Free energy of the spin-½ Heisenberg antiferromagnet in a field on the trellis lattice at T = 4

The infinite trellis lattice has sites A and B in each cell (x,y). The bonds are A–A(1,0), A–B, A–B(−1,0), A–B(0,−1), B–B(1,0) and their translates, where a bare letter means cell 0. Each site has Pauli matrices σ = (X, Y, Z), and H is the sum of σᵢ·σⱼ over bonds and −Zᵢ over sites. Bound f = −T ln tr e^(−H/T) per site.

Bounds are rounded outwards (lower ones down, upper ones up). Gaps and their scale Δ come from the printed numbers, and Δ is rounded up.

Cover the lattice with copies of a tile of N sites. The product of their Gibbs states gives Nf ≤ −T ln tr e^(−H_tile/T) + ⟨cut bonds⟩ (Gibbs–Bogoliubov). For a lower bound, put bonds related by H's symmetries in one class, and divide each coupling in the tile by the share of its class that the tiles keep. H is then the mean of that tiling's symmetric images, and as f is concave in H, Nf is at least the scaled tile's free energy.

The tile 1 = A, 2 = B has these levels, with Sᶻ = ΣZᵢ/2.
total spin 0: −3
total spin 1: 1
These are without the field, which adds −2 Sᶻ.
The trace is e^(3/4) + e^(1/4) + e^(−1/4) + e^(−3/4) ≈ 4.6522, and the cut bonds add 0.1218, so f ≤ −3.0137. It lacks a class of bond, and so gives no lower bound.

The tile 1 = B(−1,0), 2 = A, 3 = B, 4 = A(1,0), repeated by (2,0) and (0,1), has these levels.
total spin 0: −7, −3
total spin 1: −3 (×2), 1
total spin 2: 5
These are without the field, which adds −2 Sᶻ.
The trace is e^(7/4) + 2e^(5/4) + 3e^(3/4) + 3e^(1/4) + 2e^(−1/4) + … ≈ 26.006, and the cut bonds add 0.0950, so f ≤ −3.2345.

The tile 1 = A(−1,0), 2 = B(−1,0), 3 = A, 4 = B, 5 = A(1,0), 6 = B(1,0), repeated by (3,0) and (0,1), has these levels.
total spin 0: the characteristic polynomial has the factor E⁴ + 20E³ + 110E² + 68E − 519, and the levels are −10.835, −7, −6.180, −4.651, 1.666
total spin 1: −8.021, −6.586, −3 − 2√3, −5.408, −3, −2.215, 0.216, −3 + 2√3, 4.013
total spin 2: the characteristic polynomial has the factor E³ − 7E² − E + 23, and the levels are −1.686, −1, 2.059, 3, 6.627
total spin 3: 9
These are without the field, which adds −2 Sᶻ.
With them unrounded, the trace is e^(2.71) + e^(2.51) + e^(2.15) + e^(2.12) + e^(2.01) + … ≈ 146.04, and the cut bonds add 0.1131, so f ≤ −3.3037.

These are the bounds from the most compact tiles found, with times that leave out that search.
N | bonds kept | f ≥ | f ≤ | time
2 | 1 of 5 | – | −3.0137 | 0.01 s
4 | 5 of 10 | – | −3.2345 | 0.02 s
6 | 9 of 15 | – | −3.3037 | 0.03 s
8 | 13 of 20 | – | −3.3392 | 0.05 s
10 | 17 of 25 | −4.0462 | −3.3903 | 0.3 s
12 | 21 of 30 | −4.0382 | −3.3968 | 4 s

Now order the sites by y, then x, then letter. Give each a shield, a few earlier sites, and let h be its bonds to earlier sites plus its field. By strong subadditivity, f is at least the mean over sites of ⟨h⟩ − T[S(site and shield) − S(shield)]. Each term alone is at least −T ln λmax(R), where R is e^(−h/T) traced over the site.
A has the earlier neighbours B(−1,0), A(−1,0), B(0,−1), and R has eigenvalues 2.152 (×2), 2.434 (×2), 2.815, 3.123, 3.445, 3.779. Its shield then grows by B(1,−1), B(2,−1).
B has the earlier neighbours A, B(−1,0), and R has eigenvalues 2.063, 2.397, 2.690, 2.994. Its shield then grows by B(1,−1), B(2,−1), B(3,−1).
So −2 ln(3.779 × 2.994) gives f ≥ −4.86. The Markov entropy decomposition instead minimizes that mean over density matrices that agree wherever their images under H's symmetries overlap, with shields grown to k sites. Its gap to the best tiling's f ≤ −3.3968 is given relative to Δ = 0.913, the most that the best lower bound lets f lie below −T ln 2.
k | unknown averages | f ≥ | gap/Δ | time
2 | 37 | −3.7968 | 44% | 0.2 s
3 | 58 | −3.7468 | 38% | 0.1 s
4 | 223 | −3.6883 | 32% | 0.3 s
5 | 894 | −3.6848 | 32% | 3 s

These are some uncertified averages in the density matrices that attain those bounds.
average | k = 2 | k = 3 | k = 5
⟨XX⟩ on A, A(1,0) | −0.266 | −0.280 | −0.244
⟨ZZ⟩ on A, A(1,0) | −0.255 | −0.270 | −0.234
⟨XX⟩ on A, B | −0.163 | −0.135 | −0.155
⟨ZZ⟩ on A, B | −0.156 | −0.128 | −0.148
⟨XX⟩ on A, B(0,−1) | −0.341 | −0.327 | −0.287
⟨ZZ⟩ on A, B(0,−1) | −0.329 | −0.315 | −0.276
⟨Z⟩ on A | 0.084 | 0.085 | 0.087
⟨ZZ⟩ on B(−1,0), B(0,−1) | 0.161 | 0.003 | 0.036
⟨ZZ⟩ on A(−1,0), B(0,−1) | 0.253 | 0.294 | 0.099

For comparison, the high-temperature series −T ln 2 − (17/4)T⁻¹ + 3T⁻² + (41/24)T⁻³ is no bound. It is set beside the bounds on f here.
T | k = 4 ≥ | tiles ≤ | series
16 | −11.346 | −11.275 | −11.344
8 | −6.037 | −5.895 | −6.026
4 | −3.689 | −3.396 | −3.621
2 | −2.961 | −2.381 | −2.548
1 | −2.954 | −2.069 | −0.235